Ising model on the bcc lattice, with J₁, J₂, J₄, J₅, J₆ and h

The infinite bcc lattice consists of the integer points (x, y, z) with all three coordinates even or all odd, with metric R² = x² + y² + z². Each site has a spin σ = ±1, and H = Σ J σᵢσⱼ − Σ h σᵢ, counting each pair once, with couplings labelled by symmetry class.

class | R² | example | pairs per site
1 | 3 | (0,0,0) to (1,1,1) | 4
2 | 4 | (0,0,0) to (2,0,0) | 3
4 | 11 | (0,0,0) to (3,1,1) | 12
5 | 12 | (0,0,0) to (2,2,2) | 4
6 | 16 | (0,0,0) to (4,0,0) | 3

Bound the ground-state energy per site, E₀, for (J₁, J₂, J₄, J₅, J₆, h) = (20, −5, 2, 18, −15, 35) and (8, 5, 5, 2, 7, 130).

With spatial averages M = ⟨σ⟩ and C = ⟨σᵢσⱼ⟩, the energy per site is E = 4J₁C₁ + 3J₂C₂ + 12J₄C₄ + 4J₅C₅ + 3J₆C₆ − hM. An inequality that holds in every state of a small cluster can be averaged over all the cluster's symmetry images. That makes it a linear constraint on these moments in any configuration, periodic or not. Below, a, b, c, … are the values on a cluster's sites, in order, and brackets give the classes of their pairs. Each step adds a constraint that the last optimum violates, and minimizes E again. The steps were picked from a wider search, with the final certificate known.

For (20, −5, 2, 18, −15, 35), E = −35M + 80C₁ − 15C₂ + 24C₄ + 72C₅ − 45C₆. Term by term, E ≥ −271 at the moments (M, C₁, C₂, C₄, C₅, C₆) = (1, −1, 1, −1, −1, 1).
On the pair a (0,0,0), b (2,2,2) [in class 5], L₁ = ⟨(1−a)(1−b)⟩ = 1 − 2M + C₅ ≥ 0. It was −2 at the last optimum; now linear programming gives E ≥ −236 at (0, −1, 1, −1, −1, 1).
On the straight row a (0,0,0), b (1,1,1), c (2,2,2) [ab, bc in class 1; ac in 5], ⟨(a+b+c)²⟩ = 3 + 4C₁ + 2C₅ ≥ 1, as the sum is odd, so L₂ = 1 + 2C₁ + C₅ ≥ 0. It was −2; now E ≥ −156 at (0, 0, 1, −1, −1, 1).
On (1,3,−1), (0,0,0), (3,1,1) [ab, bc in 4; ac in 5], (a+b+c)² ≥ 1 gives L₃ = 1 + 2C₄ + C₅ ≥ 0. It was −2; now E ≥ −132 at (0, 0, 1, 0, −1, 1).
On the tetrahedron a (2,2,0), b (2,0,0), c (0,0,0), d (0,0,2) [ab, bc, cd in 2; da in 5], one of a = b, b = c, c = d, d ≠ a must fail. Their failure rates obey 3(1 − C₂)/2 + (1 + C₅)/2 ≥ 1, or L₄ = 2 − 3C₂ + C₅ ≥ 0. It was −2; now E ≥ −127 at (1, −1, 1, −1, 1, 1).
On (0,0,0), (1,1,1) [in class 1], L₅ = ⟨(1−a)(1−b)⟩ = 1 − 2M + C₁ ≥ 0. It was −2; now E ≥ −371/3 at (1/3, −1/3, 5/9, −1/3, −1/3, 1).
On the tetrahedron a (1,1,−1), b (0,2,0), c (−1,−1,1), d (2,0,2) [ab in 1; ad, bc, cd in 4; ac, bd in 5], ⟨(a+b+c+d−1)²⟩ = 5 − 8M + 2C₁ + 6C₄ + 4C₅ ≥ 1, so L₆ = 2 − 4M + C₁ + 3C₄ + 2C₅ ≥ 0. It was −4/3; now E ≥ −122 at (0, 0, 1/3, 0, −1, 1).
The certificate is E + 122 = (3/2)L₁ + 36L₂ + 5L₄ + 8L₆ + (27/2)(1 + C₅) + 45(1 − C₆), in which no term is negative. From above, a search of periodic cells suggests σ = −1 only where z ≡ 0, 1 mod 4 (4-site cell, B11 order). Per cell 8 of 16, 4 of 12, 24 of 48, 16 of 16 and 0 of 12 pairs are antiparallel, which matches the optimum, so E₀ = −122.
Relative to the ordering energy (a uniformly random configuration’s energy minus this one’s), 122, the gap went 122%, 93%, 28%, 8.2%, 4.1%, 1.4%, 0, and dropping one constraint reopens it to 1.2% (L₁), 59% (L₂), 8.2% (L₄) or 1.4% (L₆). For general couplings the multipliers are (h − 16J₄)/2 on L₁, 2J₁ − 2J₄ on L₂, −J₂ on L₄, 4J₄ on L₆, (2J₂ + 4J₄ + 8J₅ − 4J₁ − h)/2 on (1 + C₅) and −3J₆ on (1 − C₆). Varying h alone, the proof holds for 32 ≤ h ≤ 62.

For (8, 5, 5, 2, 7, 130), E = −130M + 32C₁ + 15C₂ + 60C₄ + 8C₅ + 21C₆. With L₁ to L₆, E ≥ −146 at (1, 1, −1, −1/3, 1, −1).
On (0,0,0), (3,1,1) [in class 4], L₇ = ⟨(1−a)(1−b)⟩ = 1 − 2M + C₄ ≥ 0. It was −4/3; now E ≥ −120 at (0, −1, −1, −1, 1, −1).
On a (−2,0,0), b (0,0,0), c (2,0,0), d (−1,1,1), e (1,1,1) [ad, bd, be, ce in 1; ab, bc, de in 2; ae, cd in 4; ac in 6], ⟨(a+b+c+d+e−2)²⟩ = 9 − 20M + 8C₁ + 6C₂ + 4C₄ + 2C₆ ≥ 1, so L₈ = 4 − 10M + 4C₁ + 3C₂ + 2C₄ + C₆ ≥ 0. It was −6; now E ≥ −90 at (0, −1, 1, −1, 1, −1).
On a (0,0,0), b (4,0,0), c (0,2,0), d (4,2,0), e (1,−1,1), f (3,−1,1), g (1,3,1), k (3,3,1), add these lines, whose means follow the arrows:
  −2(a + b + c + d + e + f + g + k) → −16M
  ae + bf + cg + dk → 4C₁
  af + ag + be + bk + ce + ck + df + dg → 8C₄
  ab + cd + eg + fk → 4C₆
Over 2⁸ states the least sum is −8, so L₉ = 2 − 4M + C₁ + 2C₄ + C₆ ≥ 0. It was −2; now E ≥ −70 at (1/3, 1, −1, −1/3, −1/3, −1).
On (0,0,0), (4,0,0) [in class 6], L₁₀ = ⟨(1−a)(1−b)⟩ = 1 − 2M + C₆ ≥ 0. It was −2/3; now E ≥ −67 at (1/4, 1/2, −2/3, −1/2, 0, −1/2).
On a (0,−2,0), b (−2,0,0), c (2,0,0), d (0,2,0), e (−1,−1,1), f (1,−1,1), g (−1,1,1), k (1,1,1), l (0,−2,2), m (−2,0,2), o (2,0,2), p (0,2,2), add:
  −6(a + b + c + d + l + m + o + p) − 12(e + f + g + k) → −96M
  2(ae + af + be + bg + cf + ck + dg + dk + el + em + fl + fo + gm + gp + ko + kp) → 32C₁
  4(ef + eg + fk + gk) → 16C₂
  2(ag + ak + bf + bk + ce + cg + de + df + eo + ep + fm + fp + gl + go + kl + km) → 32C₄
  2(am + ao + bl + bp + cl + cp + dm + do) → 16C₅
  3(ad + bc + lp + mo) → 12C₆
  4(ek + fg) − (ab + ac + bd + cd + lm + lo + mp + op) → 0, in a further class 3, with R² = 8
Over 2¹² states the least sum is −36, so L₁₁ = 9 − 24M + 8C₁ + 4C₂ + 8C₄ + 4C₅ + 3C₆ ≥ 0. It was −7/6; now E ≥ −1802/27 at (5/27, 17/27, −25/27, −17/27, 7/27, −17/27).
On a (0,0,−2), b (1,−1,−1), c (−1,1,−1), d (1,1,−1), e (0,−2,0), f (−2,0,0), g (2,0,0), k (0,2,0), l (2,2,0), m (−1,−1,1), o (1,−1,1), p (−1,1,1), r (3,1,1), s (1,3,1), t (0,0,2), u (2,0,2), v (0,2,2), w (1,1,3), add:
  −4(a + b + c + e + f + l + m + r + s + u + v + w) − 6(d + g + k + o + p + t) → −84M
  dg + dk + go + kp + ot + pt → 6C₁
  bd + bo + cd + cp + gl + gu + kl + kv + mo + mp + tu + tv → 12C₂
  2(am + ao + ap + bf + ce + de + df + dt + ep + fo + gp + gs + gw + ko + kr + kw + lw + rt + rv + st + su) + bk + bl + bt + bu + cg + cl + ct + cv + du + dv + gm + km + lo + lp + mu + mv + ov + pu → 60C₄
  2(at + dw + ek + fg + os + pr) → 12C₆
Over 2¹⁸ states the least sum is −42, so L₁₂ = 7 − 14M + C₁ + 2C₂ + 10C₄ + 2C₆ ≥ 0. It was −118/27; now E ≥ −58 at (11/24, 1/12, 1/6, −1/12, 19/48, −1/12).
The certificate is E + 58 = 2L₇ + L₈ + 10L₉ + 2L₁₁ + 2L₁₂. Take σ = −1 only where x + y + z ≡ 0, 2 mod 6 (6-site cell). Per cell 16 of 24, 6 of 18, 48 of 72, 6 of 24 and 6 of 18 pairs are antiparallel, and the moments are (1/3, −1/3, 1/3, −1/3, 1/2, 1/3), so E₀ = −58.
Relative to the ordering energy, 58, the gap went 152%, 107%, 55%, 21%, 16%, 15%, 0, and dropping one constraint reopens it to 0.57% (L₇), 2.7% (L₈), 16% (L₉), 5.5% (L₁₁) or 15% (L₁₂). The simpler choice of σ = −1 only where x ≡ 0 mod 2 (2-site cell, B2 order) has moments (0, −1, 1, −1, 1, 1), so the certificate's nonzero terms are L₈ = 2 and L₁₁ = 4, and it lies 2 + 2·4 = 10 above the lower bound.

The searches whose results were kept took 5 s.